Casimir inequalities for a spin-(1, ½, 2, 1, ½) Heisenberg strip with five sites, two triangles and one pendant spin per cell

Each cell n ∈ ℤ has spins aₙ, bₙ, cₙ, dₙ and fₙ of lengths 1, ½, 2, 1 and ½ (ħ = 1), and

H = Σₙ [2 (aₙ·bₙ + bₙ·dₙ + bₙ·cₙ) + aₙ·cₙ + cₙ·dₙ + cₙ·fₙ + dₙ·aₙ₊₁].

Bound the ground-state energy per cell, e, in exact rationals by adding angular momenta.

Bounds and percentage ranges are rounded outwards (lower ends down, upper ends up), but a fraction's decimal after ≈ is rounded to the nearest. The gap and percentages come from the printed bounds.

Averaged over n, let x = ⟨aₙ·bₙ + bₙ·dₙ⟩/2, y = ⟨aₙ·cₙ + cₙ·dₙ⟩/2, z = ⟨bₙ·cₙ⟩, u = ⟨cₙ·fₙ⟩ and v = ⟨dₙ·aₙ₊₁⟩, so that e = 4x + 2y + 2z + u + v. A block here is two groups of spins, with one coupling inside each and one between them. The pairs in a group of total length A add up to [A(A + 1) − Σs(s + 1)]/2, and groups of lengths A ≥ B have a scalar product in [−B(A + 1), AB]. A block's lowest level, averaged over its images under the lattice's symmetries, is a linear inequality on the means, and a linear program combines these.

Single bonds give x ≥ −1, y ≥ −3, z ≥ −3/2, u ≥ −3/2 and v ≥ −2, so e ≥ −4 − 6 − 3 − 3/2 − 2 = −33/2 = −16.5.

Blocks of three spins:
- With a₁ + b₁ of length ½ or 3/2, c₁·(a₁ + b₁) + 2 a₁·b₁ is at least −3/2 − 2 = −7/2 or −9/2 + 1 = −7/2, so 2x + y + z ≥ −7/2 (the last optimum had −13/2).
Then e = 2(2x + y + z) + u + v ≥ −7 − 3/2 − 2 = −21/2 = −10.5. An optimal point is x = −1/2, y = −5/3, z = −5/6, u = −3/2, v = −2. Such blocks of four, five or six gain nothing in x, y, z, u and v alone.

Bring in the uncoupled p = ⟨aₙ·dₙ⟩, which must cancel in the end:
- With a₁ + c₁ + d₁ of length 0, 1, 2, 3 or 4, 4 b₁·(a₁ + c₁ + d₁) + a₁·c₁ + a₁·d₁ + c₁·d₁ is at least −5, −8, −8, −7 or −5, so 8x + 2y + 4z + p ≥ −8.
- d₁·(c₁ + a₂) ≥ −1×(3 + 1), so y + v ≥ −4.
- a₁·d₁ ≤ 1×1, so p ≤ 1.
Then e = (1/2)(8x + 2y + 4z + p) + (y + v) + u − (1/2)p ≥ −4 − 4 − 3/2 − 1/2 = −10. An optimal point is x = −1/2, y = −2, z = −1/4, u = −3/2, v = −2, p = 1.

Bring in the uncoupled q = ⟨cₙ·aₙ₊₁ + dₙ·cₙ₊₁⟩/2 and r = ⟨bₙ·aₙ₊₁ + dₙ·bₙ₊₁⟩/2, which must cancel in the end:
- With a₁ + c₁ of length 1, 2 or 3, 4 b₁·(a₁ + c₁) + a₁·c₁ is at least −4 − 3 = −7, −6 − 1 = −7 or −8 + 2 = −6, so 4x + y + 4z ≥ −7.
- With b₁ + c₁ + a₂ of length ½, 3/2, 5/2 or 7/2, 7 d₁·(b₁ + c₁ + a₂) + 2 (b₁·c₁ + b₁·a₂ + c₁·a₂) is at least −7 − 8 = −15, −35/2 − 5 = −45/2, −49/2 + 0 = −49/2 or −63/2 + 7 = −49/2, so 7x + 7y + 2z + 7v + 2q + 2r ≥ −49/2.
- With b₁ + c₁ of length 3/2 or 5/2, −5 a₂·(b₁ + c₁) + 2 b₁·c₁ is at least −15/2 − 3 = −21/2 or −25/2 + 2 = −21/2, so 2z − 5q − 5r ≥ −21/2.
Then e = (1/20)(4x + y + 4z) + (1/2)(2x + y + z) + (1/7)(7x + 7y + 2z + 7v + 2q + 2r) + (9/40)(8x + 2y + 4z + p) + (2/35)(2z − 5q − 5r) + u − (9/40)p ≥ −7/20 − 7/4 − 7/2 − 9/5 − 3/5 − 3/2 − 9/40 = −389/40 = −9.725. An optimal point is x = 1/8, y = −5/2, z = −5/4, u = −3/2, v = −49/40, p = 1, q = 31/20, r = 1/20.

All two-group blocks of up to six among seven consecutive spins (ordered a₁, b₁, c₁, d₁, f₁, a₂, …), with 22 unknowns, give e ≥ −1039/109 ≈ −9.5321 from 9 inequalities, a separate certificate that is not printed. The uncoupled p, q and r were picked with hindsight, by trying subsets of the means in this program's certificate.

From above, take products of blocks in which two groups at full length are coupled to their least total spin. The projection theorem gives the moments, and a bond between blocks has their product. Periods of 1 and 2 cells were searched.
- Single spins, repeated every two cells: point a₁, b₁, d₁, f₁, b₂, c₂ up and c₁, a₂, d₂, f₂ down. Then x = (2×1/2 − 2×1/2)/4 = 0, y = −2, z = (−1 + 1)/2 = 0, u = −1 and v = −1, so e ≤ −6.
- Pairs, repeated every two cells: couple c₁ with b₁ to total spin 3/2, pointing down, so that ⟨b₁·c₁⟩ = −3/2, ⟨cᶻ₁⟩ = −9/5 and ⟨bᶻ₁⟩ = 3/10; likewise c₂ with b₂, pointing up; point a₁, d₁, f₁ up and a₂, d₂, f₂ down. Then x = 3/10, y = −9/5, z = −3/2, u = −9/10 and v = −1, so e ≤ −73/10 = −7.3.
- Up to five spins, repeated every cell: couple a₁ + d₁ + f₁ (spin 5/2) with b₁ + c₁ (spin 5/2) to a singlet, so that, for example, ⟨a₁·b₁⟩ = −7/10, ⟨a₁·c₁⟩ = −14/5, ⟨b₁·f₁⟩ = −7/20 and ⟨c₁·f₁⟩ = −7/5. Then x = −7/10, y = −14/5, z = 1, u = −7/5 and v = 0, so e ≤ −39/5 = −7.8.

Numerically, weighted clusters of 9 spins certify e ≥ −9.057 (0.4 s for the best cluster tried), and a matrix-product state of bond dimension 32 certifies e ≤ −8.932 (0.9 s). The gap between the rational bounds −1039/109 (from all two-group blocks) and −39/5 is 1.73, about 19% of |e| ≈ 8.932. By the numerical bounds, the rational lower bound's own error is 27 to 35% of that gap.

The matrix-product state has x = 0.141, y = −2.039, z = −1.336, u = −1.442, v = −1.303, p = 0.813, q = 0.989 and r = 0.015 (uncertified). Its excess over −389/40 is the sum of each inequality's slack times its multiplier:

inequality | slack | multiplier | product
4x + y + 4z ≥ −7 | 0.181 | 1/20 | 0.009
2x + y + z ≥ −7/2 | 0.407 | 1/2 | 0.204
7x + 7y + 2z + 7v + 2q + 2r ≥ −49/2 | 1.429 | 1/7 | 0.204
8x + 2y + 4z + p ≥ −8 | 0.519 | 9/40 | 0.117
2z − 5q − 5r ≥ −21/2 | 2.808 | 2/35 | 0.160
u ≥ −3/2 | 0.058 | 1 | 0.058
p ≤ 1 | 0.187 | 9/40 | 0.042

These products, from the rounded means, add up to 0.794.

With coupling J on the y, u and v bonds, e = 4x + 2Jy + 2z + Ju + Jv. Keep to coupled pairs. Other blocks then matter too, and give x ≥ −3/4, 6x + y + 6z ≥ −10, x + v ≥ −5/2, 2x + z ≥ −5/2, 2x + 2y + z ≥ −6 and 2y + u ≥ −7.

J | optimal x, y, z, u, v | e ≥
0 to 1/6 | −3/4, 1/2, −1, −3/2, −7/4 | −5 − (9/4)J
1/6 to 1/4 | −3/4, −1, −3/4, −3/2, −7/4 | −9/2 − (21/4)J
1/4 to 8/11 | −3/4, −4/3, −2/3, −3/2, −7/4 | −13/3 − (71/12)J
8/11 to 1 | −1/2, −5/3, −5/6, −3/2, −2 | −11/3 − (41/6)J
1 to 2 | −1/4, −2, −1, −3/2, −2 | −3 − (15/2)J
2 to 4 | 1/8, −5/2, −5/4, −3/2, −3/2 | −2 − 8J
4 to 8 | 1/4, −11/4, −1, −3/2, −5/4 | −1 − (33/4)J